Which of these lower bounds are real? 10 electrons in 7 orbitals of [CH₂=CH···H···OCH₃]⁻ with H1 2.37 Å from C2 and 0.97 Å from O

The reacting complex [CH₂=CH···H···OCH₃]⁻, with H1 2.37 Å from C2 and 0.97 Å from O, in a straight line. Bond lengths in Å: C2–C3 1.32. We keep 10 electrons in 7 localized RHF/6-31G orbitals, and freeze the other 24. Filled in the mean field: 1 = sp(O), 2 = sp(C2), 3 = π(C2–C3), 4 = σ(H1–O), 5 = p(O). Empty: 6 = π*(C2–C3), 7 = σ*(H1–O).
H = Σ h_pq E_pq + ½ Σ (pq|rs) (E_pq E_rs − δ_qr E_ps), where E_pq = a†_p↑ a_q↑ + a†_p↓ a_q↓. It is defined by these rounded integrals, in millihartree, with h_pq = h_qp and (pq|rs) = (qp|rs) = (rs|pq). Any others are small, and are set to zero.
h11 = −4524, h22 = −2580, h33 = −2086, h44 = −4828, h55 = −4289, h66 = −1971, h77 = −3315, h12 = −9, h14 = −310, h17 = 73, h24 = 52, h27 = −165, h35 = 2, h36 = −251, h47 = 570, h56 = 11
(11|11) = 886, (11|22) = 180, (11|33) = 129, (11|44) = 593, (11|55) = 705, (11|66) = 137, (11|77) = 493, (22|22) = 576, (22|33) = 350, (22|44) = 238, (22|55) = 191, (22|66) = 435, (22|77) = 298, (33|33) = 448, (33|44) = 155, (33|55) = 134, (33|66) = 449, (33|77) = 186, (44|44) = 861, (44|55) = 657, (44|66) = 169, (44|77) = 690, (55|55) = 756, (55|66) = 143, (55|77) = 522, (66|66) = 510, (66|77) = 209, (77|77) = 654
(12|12) = 1, (14|14) = 32, (15|15) = 90, (17|17) = 32, (23|23) = 17, (24|24) = 4, (26|26) = 38, (27|27) = 33, (36|36) = 127, (37|37) = 1, (45|45) = 64, (47|47) = 169, (57|57) = 22, (67|67) = 3
(11|12) = 12, (11|14) = 28, (11|17) = 24, (11|24) = −21, (11|27) = 50, (11|35) = −1, (11|36) = 13, (11|47) = −158, (11|56) = −3, (22|12) = −6, (22|14) = −1, (22|17) = −16, (22|24) = 4, (22|27) = −69, (22|36) = 104, (22|47) = 39, (22|56) = 1, (33|12) = −2, (33|14) = 1, (33|17) = −7, (33|27) = −44, (33|36) = −31, (33|47) = 18, (33|56) = 1, (44|12) = −2, (44|14) = 27, (44|17) = −45, (44|24) = −17, (44|27) = 72, (44|35) = −1, (44|36) = 21, (44|47) = −100, (44|56) = −2, (55|12) = 6, (55|14) = 30, (55|24) = −22, (55|27) = 53, (55|35) = −1, (55|36) = 15, (55|47) = −159, (55|56) = −3, (66|12) = −3, (66|17) = −9, (66|27) = −62, (66|36) = 33, (66|47) = 22, (66|56) = 1, (77|12) = −4, (77|14) = 9, (77|17) = −41, (77|27) = 59, (77|36) = 33, (77|47) = 1, (77|56) = −1
(12|14) = −2, (12|17) = 5, (12|24) = −1, (12|36) = −1, (12|47) = −5, (14|17) = −22, (14|24) = −2, (14|27) = 1, (14|36) = −1, (14|47) = −22, (15|16) = −1, (15|23) = 1, (15|25) = −1, (15|26) = 1, (15|45) = 43, (15|57) = −16, (17|24) = −2, (17|27) = −4, (17|36) = −2, (17|47) = −13, (23|26) = 24, (23|37) = −4, (23|45) = 1, (23|67) = −6, (24|27) = 2, (24|47) = 23, (25|45) = −4, (25|57) = 3, (26|37) = −6, (26|45) = 2, (26|67) = −10, (27|36) = −21, (35|47) = 1, (36|47) = 6, (37|67) = 2, (45|57) = −30, (47|56) = 1

Several shortcuts offer a lower bound on the lowest singlet level without proving a gap. The aim is to refute each with a trial state, or else to prove it properly. The exact low levels and their states were computed first, by diagonalization. No proof relies on them, but they were used to pose the problem, and help to choose where to start and when to stop. A ket such as |2u222d0⟩ is the normalized, spin-adapted configuration with those occupations n1, n2, …, where u and d are single electrons that raise and lower the running spin by ½ (Condon–Shortley phases, creators in orbital order). Numbers are shown rounded, so 0.00 need not be exactly zero, and bounds are rounded outwards. Any number whose inputs aren't all shown comes from unrounded values, and a list of the lowest or largest may stop within a tie.

Setting up
E₁ ≤ E₂ ≤ … are the levels of H on the 196 singlet configurations of 10 electrons.
Measure energies from ⟨2222200|H|2222200⟩ = −20175. The mean field of |2222200⟩, F_pq = h_pq + Σ_r n_r [(pq|rr) − ½(pr|rq)], has F11 = −547, F22 = −108, F33 = −119, F44 = −781, F55 = −313, F66 = 530, F77 = 806, F14 = −237 and F24 = −41, with the rest at most 4 in size.
The lowest diagonal energies:
  |2222200⟩ at 0
  ⟨2u222d0|H|2u222d0⟩ = F66 − F22 − (22|66) + 2(26|26) = 530 + 108 − 435 + 2·38 = 279 (sp(C2) → π*)
  ⟨22u22d0|H|22u22d0⟩ = F66 − F33 − (33|66) + 2(36|36) = 530 + 119 − 449 + 2·127 = 454 (π → π*)
  |2ud2220⟩ at 561, |2222u0d⟩ at 641

A trial state for E₁
Let ψ be the normalized lowest state in a trial space of selected configurations, with the mean μ (an upper bound), the residual r = (H − μ)ψ and the variance σ² = |r|². Select |2222200⟩, |2220202⟩, |2202220⟩ and |2022220⟩. Their matrix's lower triangle:
  |2222200⟩: 0
  |2220202⟩: 169, 2267
  |2202220⟩: 127, 0, 714
  |2022220⟩: 38, 0, 17, 698
Then μ = −35.6 and σ² = 7070. Here ψ = 0.98|2222200⟩ − 0.17|2202220⟩ − 0.07|2220202⟩ − 0.05|2022220⟩. The trial space holds the lowest configuration and the three that couple to it most. It was picked from eight simple trial spaces, favouring those for which the exact level shows that shortcuts fail. If the first level is E and the second is at least β > μ, then ⟨(H − E)(H − β)⟩ ≥ 0 gives Temple's bound E ≥ μ − σ²/(β − μ), whose last term is the loss.

The shortcuts (none of them proved, with Δ = H_ff − μ)
  (a) Temple's formula with the second Ritz value: β = 688 gives −35.6 − 7070/724 = −45.4
  (b) Temple's formula with the second diagonal energy: β = 279 gives −35.6 − 7070/314.6 = −58.1
  (c) Weinstein's μ − σ, as some level lies within σ of μ: −35.6 − √7070 = −119.7
  (d) Second order, μ − Σ r²/Δ, as if it overshot: −35.6 − (42²/2090 + 25²/909 + 32²/1968 + …) = −39.7
  (e) The line through the lowest configuration's and ψ's variance and mean, at zero variance: −35.6·50700/(50700 − 7070) = −41.4

What could they have missed?
A configuration with coupling r that lies Δ higher should lower a state by the gain √(Δ²/4 + r²) − Δ/2. The gains for ψ add up to 4.1, as if its residual lay 7070/4.1 = 1700 above μ, so any β much above 1700 is suspect. But the residual can't warn of a state that ψ barely couples to. Each low configuration, less the gains from those above it:
  |2222200⟩: 0 − 40 = −40, with 0.98 in ψ
  |2u222d0⟩: 279 − 46 = 233, with r = 0
  |22u22d0⟩: 454 − 55 = 399, with r = −13
  |2ud2220⟩: 561 − 17 = 544, with r = 0

To second order, E₁ ≈ −40. So try to prove E₁ > −119.7, which takes a lower bound on E₁.

A lower bound on E₁
The bootstrap bounds an operator from below by writing it, at fixed electron number and spin, as a constant plus spin-summed squares |O|² = O†O of combinations of aa, a†a† or a†a (the P, Q and G conditions). Its certificates are checked exactly but not printed. The bootstrap of H itself gives E₁ ≥ −41.2. Below, P†_pq creates a normalized singlet pair. In |2222200⟩ the squares add up to 41.2, with 14 from densities, 6 from spin densities, 16 from hole pairs and the rest from electron pairs. That includes 12 from 152|E_36 − 0.3E_27 + 0.2E_47 + 0.2E_63 − 0.2E_12 + …|² and 9.1 from 215|P†_33 + 0.6P†_22 + 0.3P†_44 + 0.2P†_66 + …|².

Hence E₁ ≥ −41.2, which is above −41.4. So (a), (b), (c) and (e) are true.

To second order, E₁ ≈ −39.74. So try to prove E₁ < −39.7, which takes an upper bound on E₁.

Improving the trial state for E₁
Each addition cancels its share of σ², but brings new residuals.
Candidates to add:
  |2222002⟩: r = 0.982·22 − 0.072·64 = 17, Δ = 1640, gain 0.18, share 4%
  |222u20d⟩: r = −0.072·143 = −10.3, Δ = 1271, gain 0.0835, share 1.5%
  |22u22d0⟩: r = −0.1654·90.5 + 0.047·34 = −13.37, Δ = 490, gain 0.365, share 3%
  |2200222⟩ (π² σ² → π*² σ*²): r = −0.165·169 − 0.072·127 = −37, Δ = 3049, gain 0.45, share 19%
  |2uu22dd⟩: r = −0.982·26 + 0.17·36 − 0.047·10 = −20, Δ = 1068, gain 0.37, share 6%
  |2ud22ud⟩ (sp(C2) π → π* σ*): r = 0.9825·27 − 0.165·9 + 0.047·6 = 25.32, Δ = 909, gain 0.705, share 9%
  |2022202⟩ (sp(C2)² → σ*²): r = 0.982·33 − 0.072·4 − 0.047·3 = 32, Δ = 1968, gain 0.52, share 14%
  |u22d202⟩ (sp(O) σ → σ*²): r = 0.072·330 + 0.982·18.4 = 42, Δ = 2090, gain 0.84, share 25%
  |0222202⟩ (sp(O)² → σ*²): r = 0.982·32 − 0.072·32 = 29.1, Δ = 2374, gain 0.36, share 12%
This step's goal is to bring the upper bound on E₁ below −39.7. Steps of up to six configurations were tried, but the best of each size falls short of that. The step taken has one more, so as not to split a near-tie in the estimates. Add all but |2222002⟩ and |222u20d⟩, the best seven of these for μ. Then μ = −39.35 and σ² = 1060. Choosing by share gives μ = −39.1, σ² = 990.
The largest |r| are 17 on |2222002⟩, 10 on |2020222⟩ and 10 on |222u20d⟩. Totals above each cut:
  above 10: four configurations, gain 0.33, share 56%
  above 5: 11 configurations, gain 0.52, share 90%
  above 3: 14 configurations, gain 0.55, share 94%
This step's goal is to bring the upper bound on E₁ below −39.8. Of the cuts on |r| that were tried (10 and 5), take the highest that meets the goal. Add all above 5, which takes the trial space from 11 to 22 configurations. Then μ = −39.88 and σ² = 141.

Hence E₁ ≤ −39.8, which is below −39.7. So (d) is false.

Result
So E₁ lies in [−41.2, −39.8], a window of 1.4.
  (a) −45.37: true, with at least 4.1 to spare
  (b) −58.1: true, with at least 16 to spare
  (c) −119.7: true, with at least 78 to spare
  (d) −39.7464: false, by at least 0.053
  (e) −41.377: true, with at least 0.17 to spare
Diagonalization gives E₁ = −39.98 and E₂ = 231 (computed). So (a) and (b) reached a true bound from a false β.